3-state Potts model on the Cairo pentagonal lattice, with J₁, J₂, J₃ and J₄

The infinite Cairo pentagonal lattice has sites (0,0), (4,4) of type A and (1,−3), (−3,−1), (3,1), (−1,3) of type B, repeated with periods (8,0) and (0,8), with metric R² = x² + y². Each site has one of 3 colours s, and H = Σ J δ(sᵢ, sⱼ), counting each pair once, with couplings labelled by symmetry class.

class | R² | example | pairs per site
1 | 8 | (5,−1) to (3,1), B–B | 1/3
2 | 10 | (0,0) to (3,1), A–B | 4/3
3 | 20 | (3,1) to (−1,3), B–B | 4/3
4 | 26 | (0,0) to (1,5), A–B | 4/3

Bound the ground-state energy per site, E₀, for (J₁, J₂, J₃, J₄) = (4, −3, 1, 1), (−5, −3, 1, 2), (3, 2, 1, −1) and (8, 2, 3, −8).

With spatial averages P = ⟨δ(sᵢ, sⱼ)⟩, the energy per site is E = (1/3)J₁P₁ + (4/3)J₂P₂ + (4/3)J₃P₃ + (4/3)J₄P₄. An inequality that holds in every state of a small cluster can be averaged over all the cluster's symmetry images. That makes it a linear constraint on these moments in any configuration, periodic or not. Below, a, b, c, … are the values on a cluster's sites, in order, and brackets give the classes of their pairs. Each step adds a constraint that the last optimum violates, and minimizes E again. The steps were picked from a wider search, with the final certificate known.

For (4, −3, 1, 1), E = (4/3)P₁ − 4P₂ + (4/3)P₃ + (4/3)P₄. Term by term, E ≥ −4 at the moments (P₁, P₂, P₃, P₄) = (0, 1, 0, 0).
On the right triangle a (0,0), b (3,1), c (−1,3) [ab, ac in class 2; bc in 3], weights −1, 1, 1 give ⟨Σ N²⟩ = 3 − 4P₂ + 2P₃ ≥ 1, or L₁ = 1 − 2P₂ + P₃ ≥ 0. Here N is the total weight of the sites of one colour, and 3 integers with a given sum have the least Σ N² when as equal as possible. It was −1 at the last optimum; now linear programming gives E ≥ −8/3 at (0, 1, 1, 0).
On the triangle a (0,0), b (3,1), c (1,5) [ab in 2; bc in 3; ac in 4], weights 1, −1, 1 give ⟨Σ N²⟩ = 3 − 2P₂ − 2P₃ + 2P₄ ≥ 1, or L₂ = 1 − P₂ − P₃ + P₄ ≥ 0. It was −1; now E ≥ −20/9 at (0, 2/3, 1/3, 0).
The certificate is E + 20/9 = (16/9)L₁ + (4/9)L₂ + (4/3)P₁ + (8/9)P₄, in which no term is negative. From above, a search of periodic cells suggests colour 1 at (−8,−8), (−9,−5), (12,−4), (1,−3), (9,−3), (−3,−1), (13,−1), (0,0), (3,1), (4,4), (5,7), (8,8), (−5,9), (11,9), (−1,11), (7,11), (−4,12), (−7,13); colour 2 at (5,−9), (8,−8), (−5,−7), (11,−7), (−1,−5), (7,−5), (−4,−4), (−7,−3), (−8,0), (−9,3), (12,4), (1,5), (9,5), (−3,7), (13,7), (0,8), (3,9), (4,12); otherwise colour 3, with periods (24,0), (0,24) (54-site cell). Per cell 0 of 18, 48 of 72, 24 of 72 and 0 of 72 pairs are alike, which matches the optimum, so E₀ = −20/9.
Relative to the ordering energy (a uniformly random configuration’s energy minus this one’s), 20/9, the gap went 80%, 20%, 0, and dropping one constraint reopens it to 80% (L₁) or 20% (L₂). For general couplings the multipliers are (4J₃ − 4J₂)/9 on L₁, (−4J₂ − 8J₃)/9 on L₂, J₁/3 on P₁ and (4J₂ + 8J₃ + 12J₄)/9 on P₄. Varying J₃ alone, the proof holds for 0 ≤ J₃ ≤ 3/2. Below 0 the structure is beaten by colour 1 at (1,−3), (−3,−1), (0,0), (3,1), (−1,3); otherwise colour 2, with periods (8,8), (8,−8) (12-site cell), with moments (0, 3/4, 1/2, 1/4). Above 3/2 it is beaten by colour 1 where y ≡ 0 mod 3; colour 2 for 2; otherwise colour 3 (18-site cell), with moments (0, 1/2, 0, 0).

For (−5, −3, 1, 2), E = −(5/3)P₁ − 4P₂ + (4/3)P₃ + (8/3)P₄. With L₁ and L₂, E ≥ −35/9 at (1, 2/3, 1/3, 0).
On (5,−1), (0,0), (3,1) [ac in 1; bc in 2; ab in 4], weights 1, 1, −1 give ⟨Σ N²⟩ = 3 − 2P₁ − 2P₂ + 2P₄ ≥ 1, or L₃ = 1 − P₁ − P₂ + P₄ ≥ 0. It was −2/3; now E ≥ −17/6 at (1/2, 1/2, 0, 0).
The certificate is E + 17/6 = (7/6)L₁ + (5/3)L₃ + (1/6)P₃ + P₄. Take colour 1 where x − y ≡ 0, 2, 14 mod 16; colour 2 for 4, 12; otherwise colour 3 (12-site cell). Per cell 2 of 4, 8 of 16, 0 of 16 and 0 of 16 pairs are alike, which matches the optimum, so E₀ = −17/6.
Relative to the ordering energy, −5/9 + 17/6 = 41/18, the gap went 46%, 0, and dropping one constraint reopens it to 51% (L₁) or 46% (L₃). As P₁ = 1/2 + (1/2)L₁ − L₃ − (1/2)P₃ + P₄, any configuration within ε of E₀ has 1/2 − 3ε ≤ P₁ ≤ 1/2 + ε.

For (3, 2, 1, −1), E = P₁ + (8/3)P₂ + (4/3)P₃ − (4/3)P₄. With L₁ to L₃, E ≥ −4/3 at (0, 0, 0, 1).
On a (0,0), b (5,−1), c (4,4), d (−1,3) [da in 2; ab, bc, cd in 4], one of a = b, b = c, c = d, d ≠ a must fail. Their failure rates obey 3(1 − P₄) + (P₂) ≥ 1, or L₄ = 2 + P₂ − 3P₄ ≥ 0. It was −1; now E ≥ −8/9 at (0, 0, 0, 2/3).
On a (0,0), b (3,1), c (−1,3), d (1,5) [cd in 1; ab, ac in 2; bc, bd in 3; ad in 4], unit weights give ⟨Σ N²⟩ = 4 + 2P₁ + 4P₂ + 4P₃ + 2P₄ ≥ 4+1+1, or L₅ = −1 + P₁ + 2P₂ + 2P₃ + P₄ ≥ 0. It was −1/3; now E ≥ −2/3 at (0, 0, 1/6, 2/3).
The certificate is E + 2/3 = (2/3)L₄ + (2/3)L₅ + (1/3)P₁ + (2/3)P₂. Take colour 1 at (−8,−8), (−1,−5), (7,−5), (12,−4), (−7,−3), (5,−1), (0,0), (−5,1), (11,1), (4,4), (−3,7), (13,7), (8,8), (3,9), (−9,11), (−4,12), (1,13), (9,13); colour 2 at (−3,−9), (13,−9), (8,−8), (3,−7), (−9,−5), (−4,−4), (1,−3), (9,−3), (−8,0), (−1,3), (7,3), (12,4), (−7,5), (5,7), (0,8), (−5,9), (11,9), (4,12); otherwise colour 3, with periods (24,0), (0,24) (54-site cell). Per cell 0 of 18, 0 of 72, 12 of 72 and 48 of 72 pairs are alike, which matches the optimum, so E₀ = −2/3.
Relative to the ordering energy, 11/9 + 2/3 = 17/9, the gap went 35%, 12%, 0, and dropping one constraint reopens it to 35% (L₄) or 12% (L₅). The simpler choice of colour 1 at (5,−1), (−5,1), (−1,3), (4,4); colour 2 at (0,0), (7,3), (−4,4), (1,5); otherwise colour 3, with periods (8,8), (8,−8) (12-site cell) has moments (0, 0, 1/4, 5/8), so the certificate's nonzero terms are L₄ = 1/8 and L₅ = 1/8, and it lies (2/3)·(1/8) + (2/3)·(1/8) = 1/6 above the lower bound.

For (8, 2, 3, −8), E = (8/3)P₁ + (8/3)P₂ + 4P₃ − (32/3)P₄. With L₁ to L₅, E ≥ −68/9 at (0, 1/2, 0, 5/6).
On the sites of L₅, weights −1, 1, 1, 1 give ⟨Σ N²⟩ = 4 + 2P₁ − 4P₂ + 4P₃ − 2P₄ ≥ 1+1, or L₆ = 1 + P₁ − 2P₂ + 2P₃ − P₄ ≥ 0. It was −5/6; now E ≥ −152/21 at (0, 1/7, 0, 5/7).
On a (5,−1), b (0,0), c (3,1), d (−1,3), e (1,5), with [ab] for δ(a, b), add these lines, whose means follow the arrows:
  [ac] → P₁
  [bd] − [bc] → 0, in class 2
  [ce] → P₃
  −[be] − 2[ab] → −3P₄
  [ae] − [ad] → 0, in a further class 7, with R² = 52
Over 3⁵ states the least sum is −2, so L₇ = 2 + P₁ + P₃ − 3P₄ ≥ 0. It was −1/7; now E ≥ −104/15 at (1/10, 1/10, 0, 7/10).
On a (−1,−5), b (1,−3), c (−3,−1), d (5,−1), e (0,0), f (−5,1), g (3,1), k (−1,3), l (1,5), add:
  [ab] + [cf] + [dg] + [kl] → 4P₁
  [be] + [ce] + [eg] + [ek] → 4P₂
  [ac] + [bc] + [bd] + [bg] + [ck] + [fk] + [gk] + [gl] → 8P₃
  −2([ae] + [de] + [ef] + [el]) → −8P₄
  [ad] + [af] + [dl] + [fl] − ([ag] + [bf] + [cl] + [dk]) → 0, in class 7
Over 3⁹ states the least sum is −4, so L₈ = 1 + P₁ + P₂ + 2P₃ − 2P₄ ≥ 0. It was −1/5; now E ≥ −20/3 at (0, 1/7, 1/7, 5/7).
The certificate is E + 20/3 = (4/3)L₄ + (4/3)L₇ + (4/3)L₈. Take colour 1 at (13,−17), (8,−16), (3,−15), (5,−9), (11,−7), (−17,−5), (−1,−5), (4,−4), (−11,−1), (5,−1), (13,−1), (−16,0), (0,0), (8,0), (−5,1), (3,1), (4,4), (12,4), (−15,5), (9,5), (17,5), (−3,7), (3,9), (−9,11), (15,11), (−4,12), (5,15), (0,16), (−5,17), (1,21); colour 2 at (0,−16), (7,−13), (12,−12), (1,−11), (−11,−9), (−3,−9), (−16,−8), (8,−8), (3,−7), (−9,−5), (−4,−4), (−15,−3), (9,−3), (−3,−1), (−8,0), (19,1), (−17,3), (−9,3), (7,3), (−12,4), (−4,4), (−7,5), (1,5), (13,7), (−8,8), (8,8), (−1,11), (7,11), (4,12), (12,12), (−7,13), (9,13), (17,13), (3,17), (−9,19); otherwise colour 3, with periods (32,−8), (8,32) (102-site cell). Per cell 4 of 34, 24 of 136, 12 of 136 and 97 of 136 pairs are alike, and the moments are (2/17, 3/17, 3/34, 97/136), so −20/3 ≤ E₀ ≤ −110/17. The gap, (4/3)·(5/136) + (4/3)·(9/136) + (4/3)·(3/68) = 10/51, comes from L₄ = 5/136, L₇ = 9/136 and L₈ = 3/68. The search did not close it.
Relative to the ordering energy, −4/9 + 110/17 = 922/153, the gap went 18%, 13%, 7.7%, 3.3%, and dropping one constraint widens it to 25% (L₄), 6.0% (L₇) or 7.7% (L₈). The simpler choice of colour 1 at (11,−7), (−1,−5), (−11,−1), (5,−1), (−16,0), (0,0), (−5,1), (15,3), (−4,4), (4,4), (20,4), (−15,5), (1,5), (9,5), (−11,7), (−5,9); colour 2 at (5,−9), (13,−9), (0,−8), (8,−8), (3,−7), (4,−4), (9,−3), (−3,−1), (13,−1), (8,0), (3,1), (19,1), (−9,3), (7,3), (12,4), (−3,7), (−8,8), (3,9), (−7,13); otherwise colour 3, with periods (8,16), (32,−8) (54-site cell) has moments (1/9, 7/36, 5/72, 17/24), so the certificate's nonzero terms are L₄ = 5/72, L₇ = 1/18 and L₈ = 1/36, and it lies (4/3)·(5/72) + (4/3)·(1/18) + (4/3)·(1/36) = 11/54 above the lower bound.

The searches whose results were kept took 0.7 s.